An electron in a layer with a Coulomb-like wall potential, an electric field and a Neumann wall: local-energy bounds

In effective atomic units, H = −½ d²/dz² + 1/z + 10z acts in the 1D continuum region 0 < z < 1, with ψ = 0 at z = 0 and ∂ψ/∂z = 0 at z = 1. The electric force is 10, towards the left wall. Bound E, the lowest level, from both sides.

Bounds, including intermediate ones, are rounded outwards (lower ones down, upper ones up). Gaps and shortfalls come from the printed numbers.

Since 1/z + 10z ≥ 6.31, and the lowest level without it is at least 1.233, E ≥ 7.543.

Put z = x and write ψ = f(x). On 0 < x < 1,
  Hf = [−x f″ + (2 + 20x²)f]/(2x).
The boundary conditions are f(0) = 0 and f′(1) = 0. If f > 0 inside, E lies between the extremes of the local energy e = Hf/f (Barta). For e to stay finite, f needs f″(0) = 2f′(0).

For f = a₀ + a₁x + a₂x² + a₃x³ that means a₀ = 0, a₁ − a₂ = 0 and a₁ + 2a₂ + 3a₃ = 0, so f = x + x² − x³ = x(1 + x − x²). Then e = (4 + 9x + 10x² − 10x³)/(1 + x − x²), which is least at x = 0 and greatest at x = 1, so 4 ≤ E ≤ 13.

Degree 4 allows:
  f = x(2 + 2x − 6x² + 3x³) = 2x + 2x² − 6x³ + 3x⁴,
  f′ = 2 + 4x − 18x² + 12x³,
  f″ = 4 − 36x + 36x²,
  2x·Hf = 40x² − 8x³ + 46x⁴ − 120x⁵ + 60x⁶,
  e = (20 − 4x + 23x² − 60x³ + 30x⁴)/(2 + 2x − 6x² + 3x³).
Expand both polynomials in x^j(1 − x)^(4 − j):
j | numerator | denominator | ratio
0 | 20 | 2 | 10.00
1 | 76 | 10 | 7.60
2 | 131 | 12 | 10.92
3 | 54 | 5 | 10.80
4 | 9 | 1 | 9.00
The denominators are positive, so f has no other zero and e is a weighted mean of the ratios. Rows 1 and 2 prove 7.60 ≤ E ≤ 10.92. Subdivision sharpens that to 9.00 ≤ E ≤ 10.16, with e least at x = 1.

Degree 8 does better:
  f = x(15 + 15x − 44x² − 7x³ + 67x⁴ − 54x⁵ + 16x⁶ − x⁷) = 15x + 15x² − 44x³ − 7x⁴ + 67x⁵ − 54x⁶ + 16x⁷ − x⁸,
  f′ = 15 + 30x − 132x² − 28x³ + 335x⁴ − 324x⁵ + 112x⁶ − 8x⁷,
  f″ = 30 − 264x − 84x² + 1340x³ − 1620x⁴ + 672x⁵ − 56x⁶,
  2x·Hf = 294x² + 296x³ − 1054x⁴ + 874x⁵ − 920x⁶ + 1428x⁷ − 1082x⁸ + 320x⁹ − 20x¹⁰,
  e = (147 + 148x − 527x² + 437x³ − 460x⁴ + 714x⁵ − 541x⁶ + 160x⁷ − 10x⁸)/(15 + 15x − 44x² − 7x³ + 67x⁴ − 54x⁵ + 16x⁶ − x⁷).
Expand both polynomials in x^j(1 − x)^(8 − j):
j | numerator | denominator | ratio
0 | 147 | 15 | 9.800
1 | 1324 | 135 | 9.807
2 | 4625 | 481 | 9.615
3 | 8615 | 884 | 9.745
4 | 9290 | 947 | 9.810
5 | 6116 | 629 | 9.723
6 | 2530 | 261 | 9.693
7 | 615 | 63 | 9.762
8 | 68 | 7 | 9.714
Rows 2 and 4 prove 9.615 ≤ E ≤ 9.810. Subdivision sharpens that to 9.714 ≤ E ≤ 9.801, with e least at x = 1.

The next level is Δ ≈ 9.52 higher. Polynomials fitted to flatten e about a numerical solution's energy, checked exactly, give:
degree | lower | upper | gap/Δ | seconds
5 | 9.0 | 10.5 | 0.16 | 0.008
7 | 9.724 | 9.742 | 0.0019 | 0.01
9 | 9.7324 | 9.7354 | 3.2e-4 | 0.02
11 | 9.733806 | 9.733893 | 9.1e-6 | 0.02
14 | 9.73384930 | 9.73384954 | 2.5e-8 | 0.03

At E ≈ 9.734 the eigenfunction's series begins x + x² − 2.91x³ − 0.441x⁴ + 3.79x⁵, and f/15 begins x + x² − 2.93x³ − 0.467x⁴ + 4.47x⁵. The printed f of degree 8 has ⟨z⟩ ≈ 0.6474, against 0.6475 for the eigenfunction (both uncertified). Its bounds are 0.0091 Δ apart, while its mean energy is only 1.4e-7 Δ above E (from unrounded values). The comparison bound falls short of the best upper bound by 0.23 Δ (potential's minimum).

Local-energy bounds on the same level as the outer wall moves:
outer wall's z | lower | upper
0.7 | 9.7771 | 9.7772
0.9 | 9.5913 | 9.5914
1 | 9.7338 | 9.7339
1.3 | 10.3344 | 10.3345
Enlarging the cavity from 0.9 to 1 raises the level, which couldn't happen with ψ = 0 on that wall.